Exact dimer ground states of a spin-½ chain with two dimers per cell

Each cell n ∈ ℤ has spins aₙ, bₙ, cₙ and dₙ of length ½ (ħ = 1), in that order. With Tₙ = aₙ + bₙ and Uₙ = cₙ + dₙ,

H = D + λV, D = Σₙ [0.5 Tₙ² + Uₙ²], V = Σₙ [dₙ·Tₙ₊₁ + dₙ·Tₙ + aₙ·Uₙ + aₙ₊₁·Uₙ].

Singlets on these dimers have energy 0. Bracket the range −λ₋ ≤ λ ≤ λ₊ in which no state is lower.

Bounds are rounded outwards (lower ones down, upper ones up), but values after ≈ are rounded to the nearest. Percentages come from the printed bounds.

If C is a spin, or a sum of spins, outside a dimer of total spin T, and has length at most ℓ, then −r T²/2 ≤ C·T ≤ ℓ T²/2, with r = 1 for ℓ = ½ and ℓ + 1 otherwise, the triplet being the worst case. H ≥ 0 as long as each dimer's term in D pays for its terms in λV.

For λ > 0, the terms of V, grouped by dimer, obey (dₙ₋₁ + dₙ)·Tₙ ≥ −2 Tₙ²/2 and (aₙ + aₙ₊₁)·Uₙ ≥ −2 Uₙ²/2, so λ₊ ≥ 1/2. H is also the sum of the translates of

0.19 T₁² + 0.31 T₂² + 0.78 U₁² + 0.22 U₂² + λ[d₁·T₂ + 0.9 d₁·T₁ + 0.1 d₂·T₂ + 0.34 a₁·U₁ + 0.66 a₂·U₂ + a₂·U₁],

which on a₁…d₂ first turns negative at |λ| = 0.9225 for total spin 0, 0.8665 for 1, 0.9156 for 2 and 1.5129 for 3 (and no sooner for any other), so λ₊ ≥ 0.866.

Any state with ⟨λV⟩ < 0 wins once |λ| > ⟨D⟩/|⟨V⟩|. Trial states that gained little or nothing are left out. As a product state that repeats every two cells, couple b₁ + c₁ (spin 1) with a₁ to total spin ½, pointing up, so that, for example, ⟨a₁·b₁⟩ = −1/2, ⟨bᶻ₁⟩ = 1/3 and ⟨aᶻ₁⟩ = −1/6; likewise b₂ + c₂ with d₂, pointing up; couple d₁ with a₂ to a singlet, so that ⟨d₁·a₂⟩ = −3/4. Per cell this has ⟨D⟩ = 3/2 and ⟨V⟩ = −23/18, so λ₊ ≤ 27/23 ≈ 1.1739. The best state of a finite run, with singlets elsewhere, gives λ₊ ≤ 1.0824 on a₁…b₂ (total spin 1), 0.9957 on a₁…d₂ (1), 0.9545 on c₁…d₃ (1) and 0.9384 on a₁…d₃ (1). Matrix-product states of bond dimension χ give λ₊ ≤ 1.2390/1.3431 ≤ 0.9225 (χ = 8) and 0.9332/1.0205 ≤ 0.9145 (χ = 16). Sharing each term among its copies in a cluster, equally or optimally, gives these lower bounds on λ₊:

best cluster tried of each length | equal shares | optimized | short of 0.9145 by | time
a₁…b₂ | 0.829 | 0.829 | 9.3% | 0.02 s
d₁…b₃ | 0.665 | 0.829 | 9.3% | 0.02 s
a₁…d₂ | 0.645 | 0.866 | 5.3% | 0.04 s
a₁…a₃ | 0.710 | 0.8679 | 5.1% | 0.05 s
a₁…b₃ | 0.817 | 0.884 | 3.3% | 0.3 s
a₁…c₃ | 0.817 | 0.884 | 3.3% | 0.7 s
a₁…d₃ | 0.742 | 0.891 | 2.6% | 5 s

So 0.891 ≤ λ₊ ≤ 0.9145. The lower bound comes from the row a₁…d₃, and the upper from the state with χ = 16, by separate certificates that are not printed.

For λ < 0, the terms of −V, grouped by dimer, obey −(dₙ₋₁ + dₙ)·Tₙ ≥ −Tₙ²/2 and −(aₙ + aₙ₊₁)·Uₙ ≥ −Uₙ²/2, so λ₋ ≥ 1. H is also the sum of the translates of

0.5 T₂² + 0.5 U₁² + 0.5 U₂² + λ[d₁·T₂ + d₂·T₂ + a₂·U₂ + a₂·U₁],

which on c₁…d₂ first turns negative at |λ| = 1.43497 for total spin 1, 1.4506 for 2 and 1.5000 for 3 (and no sooner for any other), so λ₋ ≥ 1.434.

As a product state that repeats every cell, point a₁, b₁, c₁, d₁ up. Per cell this has ⟨D⟩ = 3 and ⟨V⟩ = 2, so λ₋ ≤ 3/2. Matrix-product states give λ₋ ≤ 2.0780/1.4189 ≤ 1.4646 (χ = 8) and 1.8039/1.2356 ≤ 1.46 (χ = 16). Clusters give these lower bounds on λ₋:

best cluster tried of each length | equal shares | optimized | short of 1.46 by | time
c₁…d₂ | 1.4349 | 1.4349 | 1.7% | 0.02 s
c₁…a₃ | 1.296 | 1.435 | 1.7% | 0.03 s
a₁…d₂ | 1.164 | 1.444 | 1.1% | 0.04 s
a₁…a₃ | 1.201 | 1.444 | 1.1% | 0.06 s
c₁…d₃ | 1.316 | 1.4525 | 0.51% | 0.2 s
c₁…a₄ | 1.352 | 1.4525 | 0.51% | 0.8 s
a₁…d₃ | 1.269 | 1.4532 | 0.47% | 4 s

So 1.4532 ≤ λ₋ ≤ 1.46. The lower bound comes from the row a₁…d₃, and the upper from the state with χ = 16, by separate certificates that are not printed.